Sums of squares for the gap of a 5-state chain with a matrix-product ground state

On an infinite chain with the states |0⟩, |1⟩, |2⟩, |3⟩, |4⟩, Ω has amplitudes ⋯A(s₁)A(s₂)⋯, where
A(0) = [[2,0,−2], [0,1,0], [1,0,1]]
A(1) = [[1,0,−1], [0,−2,0], [−1,0,−2]]
A(2) = [[0,2,0], [−1,0,−1], [0,−2,0]]
A(3) = [[0,0,0], [1,0,−2], [0,−1,0]]
A(4) = [[0,1,0], [2,0,1], [0,−1,0]]
In H = Σhᵢ, each h = P₁ + 3P₂ acts on 2 adjacent sites. The P's project on the spans of these vectors:
P₁: |00⟩ − |01⟩ + |11⟩ − |22⟩ − |23⟩ − |32⟩ + |33⟩ + |34⟩ − 2|42⟩ − |44⟩; 3|22⟩ + |24⟩ − |42⟩ − |43⟩ + |44⟩; |10⟩ + |11⟩ − |23⟩ − |32⟩ − |33⟩ + 3|42⟩ + |44⟩; |00⟩ − 2|01⟩ − |10⟩ − |22⟩ + 2|24⟩ − |32⟩ + |33⟩ − |34⟩ − |43⟩ − |44⟩; |01⟩ − |10⟩ − |24⟩ − 2|32⟩ + |33⟩ + 2|34⟩ + 2|42⟩ + |43⟩ + |44⟩; |01⟩ − |11⟩ + 2|22⟩ + |24⟩ + 3|33⟩ − |34⟩ + |42⟩ − |43⟩; |01⟩ + |10⟩ + |11⟩ + 2|22⟩ − |23⟩ + |24⟩ + 2|34⟩ − |42⟩ − 3|44⟩; |10⟩ + |11⟩ + |22⟩ + |23⟩ + |24⟩ − |32⟩ − |33⟩ + |42⟩ − 4|43⟩ − |44⟩
P₂: |03⟩ − |12⟩ + |14⟩ − |20⟩ + |31⟩ − |41⟩; |04⟩ − |12⟩ + |13⟩ + |20⟩ + |21⟩ + |30⟩ + |40⟩; |03⟩ + 2|04⟩ − |12⟩ − |13⟩ + |21⟩ − |40⟩; |03⟩ − |04⟩ + 2|13⟩ − |14⟩ − |21⟩ + |41⟩; |02⟩ − |03⟩ − |04⟩ + |13⟩ − |14⟩ − |20⟩ − |30⟩ − 2|31⟩ + |40⟩; |02⟩ + |03⟩ − 2|04⟩ − |13⟩ + |20⟩ + |21⟩ − 2|30⟩ + |40⟩; |02⟩ − 2|14⟩ − |20⟩ + 2|30⟩ − 2|40⟩; |02⟩ − 2|03⟩ − 2|12⟩ + |13⟩ − |21⟩ − |30⟩ + |31⟩ + |40⟩ + |41⟩
Bound the bulk gap Δ.

All bounds are rounded outwards (lower ones down, upper ones up). The percentage width comes from the printed bounds.

The entries of A(s₁)A(s₂) give the 2-site states that occur in Ω:
(1,1): 2|00⟩ + 4|01⟩ + |10⟩ + 2|11⟩ − 2|22⟩ + 2|23⟩ + 4|24⟩ − |42⟩ + |43⟩ + 2|44⟩
(1,2): 8|02⟩ + 2|03⟩ + 4|04⟩ + 4|12⟩ + |13⟩ + 2|14⟩ + 2|20⟩ − 4|21⟩ + |40⟩ − 2|41⟩
(1,3): −6|00⟩ + 2|01⟩ − 3|10⟩ + |11⟩ − 2|22⟩ − 4|23⟩ + 2|24⟩ − |42⟩ − 2|43⟩ + |44⟩
(2,1): −|02⟩ + |03⟩ + 2|04⟩ + 2|12⟩ − 2|13⟩ − 4|14⟩ − 3|20⟩ + 3|31⟩ + 5|40⟩ + |41⟩
(2,2): |00⟩ − 2|01⟩ − 2|10⟩ + 4|11⟩ + |23⟩ + 6|32⟩ + 2|33⟩ + 3|34⟩ + 2|42⟩ − |43⟩ + |44⟩
(2,3): −|02⟩ − 2|03⟩ + |04⟩ + 2|12⟩ + 4|13⟩ − 2|14⟩ + |20⟩ + 3|21⟩ − 4|30⟩ + 3|31⟩ − 3|40⟩ − 4|41⟩
(3,1): 3|00⟩ − 4|10⟩ + |11⟩ + 2|22⟩ − 2|23⟩ − 4|24⟩ + |32⟩ − |33⟩ − 2|34⟩ + |42⟩ − |43⟩ − 2|44⟩
(3,2): −|03⟩ + 2|12⟩ + 2|13⟩ + |14⟩ − 2|20⟩ + 4|21⟩ − |30⟩ + 2|31⟩ − |40⟩ + 2|41⟩
(3,3): −|00⟩ − 3|01⟩ + 5|11⟩ + 2|22⟩ + 4|23⟩ − 2|24⟩ + |32⟩ + 2|33⟩ − |34⟩ + |42⟩ + 2|43⟩ − |44⟩
They span 9 of 25 dimensions. Products of length 2 span all 3×3 matrices and 3 sites have exactly 9 zero-energy states. So on any longer stretch those differ only by their end indices, and Ω is the infinite chain's only one.

The transfer map E(X) = ΣA(s)XA(s)ᵀ is [[5,−5,5,−5,5], [1,0,−5,−1,0], [6,1,5,1,6], [1,−1,−5,0,0], [2,3,6,3,5]] on X₁₁,X₁₃,X₂₂,X₃₁,X₃₃ and [[0,0,−1,0], [0,0,0,−1], [−1,3,5,3], [3,−1,3,5]] on X₁₂,X₂₁,X₂₃,X₃₂. From (x − 1)(x − 15)(x² − 2x − 4)(x² − 8x + 2)(x³ + x² + 19x − 61) = 0 its top eigenvalue is λ = 15, with left eigenvector L = diag(4, 5, 5) and right R = [[163,0,−37], [0,151,0], [−37,0,101]]. The next in modulus is 7.74, so the correlation length is 1.51.

One site has density matrix [[7113,−76,0,0,0], [−76,6467,0,0,0], [0,0,6386,1520,1138], [0,0,1520,4330,1930], [0,0,1138,1930,4384]]/28680. A single mode Σₓe^(ikx)(Oₓ − ⟨O⟩)Ω is orthogonal to Ω, so Δ is at most its energy f/S, where f and S are the Fourier sums over all x of ⟨O₀†HOₓ⟩ and of the connected Cₓ = ⟨O₀†Oₓ⟩. Cₓ and S come from unrounded values. The 9 best distinct bounds from the |s⟩⟨t|, with k the best multiple of π/2 or π/3 for each O:
O | ⟨O⟩ | C₀, C₁, C₂ | f | k | S | Δ ≤
|0⟩⟨0| | 0.248 | 0.187, 0.00918, −0.0144 | 0.424 − 0.0440 cos k | π/2 | 0.218 | 1.95
|0⟩⟨4| | 0 | 548/3585, 0.0215, 0.00182 | 0.356 + 0.00528 cos k | 0 | 0.197 | 1.84
|1⟩⟨3| | 0 | 433/2868, 77/10755, 0.0140 | 0.3188 − 0.05010 cos k | 0 | 0.2204 | 1.22
|1⟩⟨4| | 0 | 548/3585, −0.00631, 0.000343 | 0.285 − 0.0350 cos k | 0 | 0.141 | 1.78
|2⟩⟨2| | 0.223 | 0.173, −0.0337, 0.00126 | 0.393 − 0.0463 cos k | π | 0.234 | 1.88
|3⟩⟨1| | 0 | 0.225, 77/10755, 0.0140 | 0.626 − 0.0484 cos k | 0 | 0.295 | 1.96
|3⟩⟨3| | 0.151 | 0.128, −0.00746, 0.0107 | 0.30045 − 0.023855 cos k | π | 0.16715 | 1.95
|4⟩⟨1| | 0 | 0.225, −0.00631, 0.000343 | 0.5417 − 0.1225 cos k | 0 | 0.2135 | 1.97
|4⟩⟨3| | 0.0673 | 0.146, −0.00706, 0.000738 | 0.3147 − 0.06809 cos k | 0 | 0.1346 | 1.84
Optimizing a plane wave of one tensor B that replaces the A's on 1, 2, 3 sites (36, 180, 900 parameters, 4 s) gives Δ ≤ 0.249, 0.215, 0.209 at k = 0.

Lower bounds. Let εₘ be the least nonzero level of m consecutive terms with open ends. Terms more than 1 apart commute, so their products are ≥ 0, and ‖h‖ ≤ 3. Squaring the block and adding its translates, as Knabe did, then gives Δ ≥ (mεₘ − 3)/(m − 1), which no length below makes positive. More flexibly, a semidefinite program makes Σᵢⱼhᵢhⱼ/(m − |i − j|) − γΣhᵢ/m + Y⊗1 − 1⊗Y ≥ 0 on the block, where Y acts on the excited states of m − 1 terms, within each class of strings that they connect. Over all translates Y cancels and only distant products are missing, so H² ≥ γH and Δ ≥ γ.
m | largest matrix | εₘ ≥ | unknowns in Y | γ | seconds
2 | 63 | 0.0797 | 72 | fails (≈ −1.0) | 0.07
3 | 313 | 0.1041 | 3423 | 0.0924 | 11

What mattered at m = 3. Each version of that inequality is limited by a worst block state (uncertified), whose products at distance 0, 1, … add up to about the best γ, in units of its energy. With Y = 0 it has 23, 55, 22% of its energy on successive terms, whereas Y forces equal shares.
version | % of its energy in the leading parts of h | products by distance | γ
Y = 0 | P₂: 55, P₁: 45 | 2.105, −2.981, 0.170 | none
no products beyond distance 1 | P₁: 55, P₂: 45 | 1.898, −2.262 | none
full | P₁: 56, P₂: 44 | 1.8830, −1.9451, 0.1546 | 0.0924
The best trial state puts 52, 48% of its energy in P₁, P₂.

So 0.0924 ≤ Δ ≤ 0.209, a width of 56% of the upper bound. A ring of 6 sites has gap 0.211 (uncertified), but these bounds are for the infinite chain.